Ground-state phase diagram of the Ising model on the tetragonal lattice of chains

The infinite tetragonal lattice of chains consists of the integer points (x, y, z), with metric R² = 3x² + 3y² + z². Each site has a spin σ = ±1, and H = Σ J σᵢσⱼ, counting each pair once, with couplings labelled by symmetry class.

class | R² | example | pairs per site
1 | 1 | (0,0,0) to (0,0,1) | 1
2 | 3 | (0,0,0) to (1,0,0) | 2
4 | 6 | (0,0,0) to (1,1,0) | 2
5 | 7 | (0,0,0) to (1,0,2), Δz = ±2 | 4

Bound the ground-state energy per site, E₀, for all real J₁, J₂, J₄ and J₅.

With spatial averages C = ⟨σᵢσⱼ⟩, the energy per site is E = J₁C₁ + 2J₂C₂ + 2J₄C₄ + 4J₅C₅. An inequality that holds in every state of a small cluster can be averaged over all the cluster's symmetry images. That makes it a linear constraint on these moments in any configuration, periodic or not. Below, a, b, c, … are the values on a cluster's sites, in order, and brackets give the classes of their pairs.

On the right triangle a (0,0,0), b (1,0,0), c (0,1,0) [ab, ac in class 2; bc in 4], ⟨(b+c−a)²⟩ = 3 − 4C₂ + 2C₄ ≥ 1, as the sum is odd, so L₁ = 1 − 2C₂ + C₄ ≥ 0.
On the triangle a (1,0,0), b (0,1,0), c (0,0,2) [ab in 4; ac, bc in 5], (a+b−c)² ≥ 1 gives L₂ = 1 + C₄ − 2C₅ ≥ 0.
On the sites of L₂, (a+b+c)² ≥ 1 gives L₃ = 1 + C₄ + 2C₅ ≥ 0.
On the sites of L₁, (a+b+c)² ≥ 1 gives L₄ = 1 + 2C₂ + C₄ ≥ 0.
On a (0,0,2), b (0,0,1), c (0,0,0), d (1,0,0) [ab, bc in 1; cd in 2; da in 5], one of a = b, b = c, c = d, d ≠ a must fail. Their failure rates obey 2(1 − C₁)/2 + (1 − C₂)/2 + (1 + C₅)/2 ≥ 1, or L₅ = 2 − 2C₁ − C₂ + C₅ ≥ 0.
On a (0,0,0), b (0,0,1), c (0,0,2), d (1,0,0) [ab, bc in 1; da in 2; cd in 5], one of a = b, b = c, c = d, d ≠ a must fail. Their failure rates obey 2(1 − C₁)/2 + (1 − C₅)/2 + (1 + C₂)/2 ≥ 1, or L₆ = 2 − 2C₁ + C₂ − C₅ ≥ 0.
On a (0,0,0), b (1,0,0), c (0,0,2), d (0,0,1) [cd, da in 1; ab in 2; bc in 5], one of a = b, b ≠ c, c ≠ d, d ≠ a must fail. Their failure rates obey (1 − C₂)/2 + (1 + C₅)/2 + 2(1 + C₁)/2 ≥ 1, or L₇ = 2 + 2C₁ − C₂ + C₅ ≥ 0.
On a (0,0,2), b (1,0,0), c (0,0,0), d (0,0,1) [cd, da in 1; bc in 2; ab in 5], one of a = b, b ≠ c, c ≠ d, d ≠ a must fail. Their failure rates obey (1 − C₅)/2 + (1 + C₂)/2 + 2(1 + C₁)/2 ≥ 1, or L₈ = 2 + 2C₁ + C₂ − C₅ ≥ 0.

These, with the obvious 1 − C₄ ≥ 0, enclose a polytope with 8 vertices. As E is linear, its least value at a vertex bounds E₀ from below.

vertex | k with Lₖ = 0 | C₁ | C₂ | C₄ | C₅ | E
I | 1, 2, 5, 6 | 1 | 1 | 1 | 1 | J₁ + 2J₂ + 2J₄ + 4J₅
II | 1, 2, 3, 4, 5, 6 | 1 | 0 | −1 | 0 | J₁ − 2J₄
III | 3, 4, 5, 6 | 1 | −1 | 1 | −1 | J₁ − 2J₂ + 2J₄ − 4J₅
IV | 1, 2, 7, 8 | −1 | 1 | 1 | 1 | 2J₂ + 2J₄ + 4J₅ − J₁
V | 1, 2, 3, 4, 7, 8 | −1 | 0 | −1 | 0 | −J₁ − 2J₄
VI | 3, 4, 7, 8 | −1 | −1 | 1 | −1 | 2J₄ − J₁ − 2J₂ − 4J₅
VII | 1, 3, 5, 7 | 0 | 1 | 1 | −1 | 2J₂ + 2J₄ − 4J₅
VIII | 2, 4, 6, 8 | 0 | −1 | 1 | 1 | 2J₄ + 4J₅ − 2J₂

Periodic structures realize these:
I: σ = +1 everywhere.
II: σ = −1 only where y ≡ 0 mod 2 (2-site cell).
III: σ = −1 only where x + y ≡ 0 mod 2 (2-site cell).
IV: σ = −1 only where z ≡ 0 mod 2 (2-site cell).
V: σ = −1 only where y + z ≡ 0 mod 2 (2-site cell).
VI: σ = −1 only where x + y + z ≡ 0 mod 2 (2-site cell).
VII: σ = −1 only where z ≡ 0, 1 mod 4 (4-site cell).
VIII: σ = −1 only where 2x + 2y + z ≡ 0, 1 mod 4 (4-site cell).

As all 8 are realized, the bound is always exact. A realized vertex is a ground state wherever no adjacent vertex (in brackets) is lower, for example:
VI: J₁ ≥ 0 (III), J₂ + 2J₅ ≥ 0 (IV), J₂ + 2J₅ ≥ 2J₄ (V), J₁ + 4J₂ ≥ 0 (VII), J₁ + 8J₅ ≥ 0 (VIII).
VII: J₁ + 8J₅ ≥ 0 (I), J₁ + 4J₅ ≥ 2J₂ + 4J₄ (II), J₁ ≥ 4J₂ (III), 8J₅ ≥ J₁ (IV), 4J₅ ≥ J₁ + 2J₂ + 4J₄ (V), J₁ + 4J₂ ≤ 0 (VI).
VIII: J₁ + 4J₂ ≥ 0 (I), J₁ + 2J₂ ≥ 4J₄ + 4J₅ (II), J₁ ≥ 8J₅ (III), 4J₂ ≥ J₁ (IV), 2J₂ ≥ J₁ + 4J₄ + 4J₅ (V), J₁ + 8J₅ ≤ 0 (VI).

The last table starts from the box in which each moment has its own range, and admits the Lₖ by cluster size. It counts the region's vertices and those that a structure realizes. The searches whose results were kept took 1 s.

inequalities | vertices | realized | relative volume
none | 16 | 4 | 4.00
up to 3 sites | 10 | 6 | 1.33
up to 4 sites | 8 | 8 | 1.00